A particle in a convex pentagon

The vertices are A(0, 0), B(4, 0), C(4, 4), D(1, 2) and E(0, 1). Bound the lowest eigenvalue λ of the continuum −∇² with hard walls.

Bounds are rounded outwards (lower ones down, upper ones up), and mean energies are rounded up. Gaps and errors come from the printed bounds.

Each side has a linear function d that vanishes on it, and a point's distance from it is d/|∇d|.

side | function | length | value at (5/2, 3/2) | length/distance
AB | d₁ = y | 4 | 3/2 | 8/3
BC | d₂ = 4 − x | 4 | 3/2 | 8/3
CD | d₃ = 2x + 4 − 3y | √13 | 9/2 | 26/9
DE | d₄ = x + 1 − y | √2 | 2 | 1
EA | d₅ = x | 1 | 5/2 | 2/5

The area is S = 10.5, the perimeter P = 14.0198, and the last column adds up to Q = 9.6222. As 3d₁ + 2d₂ + d₃ = 12, the inradius is R ≤ 12/(3 + 2 + √13) ≤ 1.395. With j = 2.4048255… the first zero of J₀, the classical inequalities for convex regions give:

name | inequality | bound
Hersch | λ ≥ (π/2R)² | 1.267
Makai | λ ≥ (πP/4S)² | 1.099
Faber–Krahn | λ ≥ πj²/S | 1.730
Pólya–Szegő | λ ≤ j²Q/2S | 2.650
Pólya | λ ≤ (πP/2S)² | 4.399

Next, |∇ψ|² = (6/35)(∂xψ − 2∂yψ)² + (1/40)(∂xψ + 3∂yψ)² + (5/56)(3∂xψ + ∂yψ)². The longest chords in these directions are (3/2)×(1, −2) (between B and (5/2, 3)), (4/3)×(1, 3) (between C and (8/3, 0)) and (4/3)×(3, 1) (between E and (4, 7/3)). On a chord t×v, the squared derivative along v costs at least π²/t², so λ ≥ π²(8/105 + 9/640 + 45/896) ≥ 1.386.

Barta's bound is the infimum of −∇²φ/φ for a positive φ. With φ = d₁ d₂ d₃^0.9 d₄^0.1 d₅^0.7 that ratio is

1.17/d₃² + 0.18/d₄² + 0.21/d₅² + 5.4/(d₁d₃) + 0.2/(d₁d₄) + 3.6/(d₂d₃) + 0.2/(d₂d₄) + 1.4/(d₂d₅) − 0.9/(d₃d₄) − 2.52/(d₃d₅) − 0.14/(d₄d₅).

Exact Bernstein coefficients on 20 triangles show it to be at least 1.59. At (2.5, 1.3), where d = (1.3, 1.5, 5.1, 2.2, 2.5), it is 1.601. This bound is below Faber–Krahn's.

Crouzeix–Raviart elements prove λ₂ ≥ 4.29, so Temple's bound is mean − variance/(4.29 − mean). The trial states are d₁d₂d₃d₄d₅ times a polynomial. The mean energy and variance below belong to the polynomial that is best for Temple, and Rayleigh's upper bound has its own.

degree | terms | mean | variance | Temple | Rayleigh | gap/Rayleigh | time
0 | 1 | 2.820 | 5.93 | no bound | 2.820 | – | 5 ms
1 | 3 | 2.425 | 2.788 | 0.930 | 2.404 | 61% | 5 ms
2 | 6 | 2.463 | 1.6155 | 1.578 | 2.266 | 30% | 7 ms
4 | 15 | 2.512 | 1.3922 | 1.728 | 2.201 | 21% | 10 ms
6 | 28 | 2.553 | 1.187 | 1.869 | 2.183 | 14% | 20 ms
8 | 45 | 2.6027 | 1.0542 | 1.977 | 2.1755 | 9.1% | 30 ms

Lehmann–Goerisch with 521 quintic finite-element functions gives 2.169448 ≤ λ ≤ 2.169449. Measured from the latter, Temple's error at degree 8 is about 32 times Rayleigh's. At D, with 168.7°, ψ grows as r^1.07, but these polynomials as r².